Entropy of the two-species Widom–Rowlinson gas on a two-dimensional net with coordination 2 and 4

The infinite net has sites A, B, C and D in each cell (x,y). The bonds are A–B, A–C, A–D(0,−1), A–D(1,−1), B–C, C–D, C–D(1,0) and their translates, where a bare letter means cell 0. Each site is empty (0, with n = 0) or holds a particle a or b (n = 1). cᵢⱼ is 1 for two particles of different species and otherwise 0. The Boltzmann weight has a factor (1 − cᵢⱼ) for each bond. Z sums these weights on a box of N sites with free boundaries. Bound p = lim (ln Z)/N, the entropy per site.

Bounds are rounded outwards (lower ones down, upper ones up). Gaps and percentages come from the printed numbers.

Give the states 0, a, b independent probabilities (1/2, 1/2, 0) on every site, which breaks no exclusion. No state has an entropy above p, so p ≥ 0.6931.

Order the sites by y, then x, then letter, and write the weight as a product of one factor W per site, which depends on that site and on a few earlier ones, its shield. Summing over the last site turns its W into a number R(shield), and so on backwards, so each site multiplies Z by between min R and max R. Moving a positive factor from some sites in one W to their translates in another leaves p unchanged, and can make R more even. Each site is numbered 0, and its shield 1, 2, … is the first k of its list, but always includes those before the semicolon, with which it interacts.
A: D(1,−1), D(0,−1); C(−1,0), D(−1,0), D(2,−1), D(3,−1), D(−2,0)
B: A; C(−1,0), D(−1,0), D(2,−1), D(1,−1), D(3,−1), D(−2,0)
C: B, A; C(−1,0), D(−1,0), D(2,−1), D(1,−1), D(3,−1)
D: C, C(−1,0); D(−1,0), D(2,−1), D(1,−1), D(−2,0), D(3,−1)
Shield states are listed up to permuting the species. States that break an exclusion within the shield cannot occur, and are left out.

With nothing moved, only the sites that interact with site 0 matter.
A: W = (1 − c₀₁)(1 − c₀₂), so R(00) = 3, R(0a) = R(a0) = R(aa) = 2, R(ab) = 1.
B: W = (1 − c₀₁), so R(0) = 3, R(a) = 2.
C: With the exclusion already obeyed on 1–2, W = (1 − c₀₁)(1 − c₀₂), so R(00) = 3, R(0a) = R(a0) = R(aa) = 2.
D: W = (1 − c₀₁)(1 − c₀₂), so R(00) = 3, R(0a) = R(a0) = R(aa) = 2, R(ab) = 1.
Hence 1 × 2 × 2 × 1 ≤ e^(4p) ≤ 3 × 3 × 3 × 3, and 0.346 ≤ p ≤ 1.099.

At k = 1, move factors from 1 of A to 0 of D; 2 of A to 0 of D; 1 of B to 0 of A; 2 of C to 0 of A; 1 of C to 0 of B; 2 of D to 0 of C and 1,2 of C to 0,1 of B.
A: W = (1 − c₀₁)(1 − c₀₂) · (3/2)^(n₁ + n₂) · (5/6)^n₀ · (5/7)^n₀, so R(00) = 1 + 2×25/42 = 46/21, R(0a) = R(a0) = 3/2 + 25/28 = 67/28, R(aa) = 9/4 + 75/56 = 201/56, R(ab) = 9/4.
B: W = (1 − c₀₁) · (6/5)^n₁ · (5/7)^(n₀ − n₀n₁), so R(0) = 1 + 2×5/7 = 17/7, R(a) = 2×6/5 = 12/5.
C: With the exclusion already obeyed on 1–2, W = (1 − c₀₁)(1 − c₀₂) · (7/5)^(n₁ − n₁n₂ + n₂) · (3/4)^n₀, so R(00) = 1 + 2×3/4 = 5/2, R(0a) = R(a0) = R(aa) = 7/5 + 21/20 = 49/20.
D: W = (1 − c₀₁)(1 − c₀₂) · (2/3)^(2n₀) · (4/3)^n₂, so R(00) = 1 + 2×4/9 = 17/9, R(0a) = R(aa) = 4/3 + 16/27 = 52/27, R(a0) = 1 + 4/9 = 13/9, R(ab) = 4/3.
Hence 46/21 × 12/5 × 49/20 × 4/3 ≤ e^(4p) ≤ 201/56 × 17/7 × 5/2 × 52/27, and 0.710 ≤ p ≤ 0.935.

Next, arbitrary moved factors are optimized for each side separately, the lower one by a local search. The upper bound is then the Markov entropy decomposition, which replaces the entropy per site by that of a site given its shield. Gaps are relative to Δ ≈ 0.801, the midpoint of the best bounds.
k | shield states | p ≥ | p ≤ | gap/Δ | time
1 | 16 | 0.769 | 0.860 | 11% | 0.2 s
2 | 19 | 0.769 | 0.860 | 11% | 0.2 s
3 | 47 | 0.789 | 0.810 | 2.6% | 0.3 s
4 | 121 | 0.7966 | 0.8051 | 1.1% | 0.4 s
5 | 338 | 0.7980 | 0.8041 | 0.76% | 0.9 s
6 | 968 | 0.8004 | 0.8019 | 0.19% | 5 s
7 | 2,900 | 0.80087 | 0.80135 | 0.060% | 16 s

The Bethe approximation, 0.7898, lies 1.4% of Δ below the best lower bound. At k = 5, the upper bound is 1.099 with nothing moved, 0.8814 with one-site factors, 0.8077 with pairs and 0.8041 with triples, as with all factors.

The local distribution that attains the k = 7 upper bound has, uncertified, ⟨nᵢ⟩ = 0.451, against 0.500 in the product state. With an added weight w^(nᵢ) for each site, w = 20/21 gives p ≤ 0.77954 and w = 21/20 gives p ≤ 0.82358. As p is convex in ln w, with slope ⟨nᵢ⟩, chords to p ≥ 0.80087 prove 0.437 ≤ ⟨nᵢ⟩ ≤ 0.466, averaged over sites.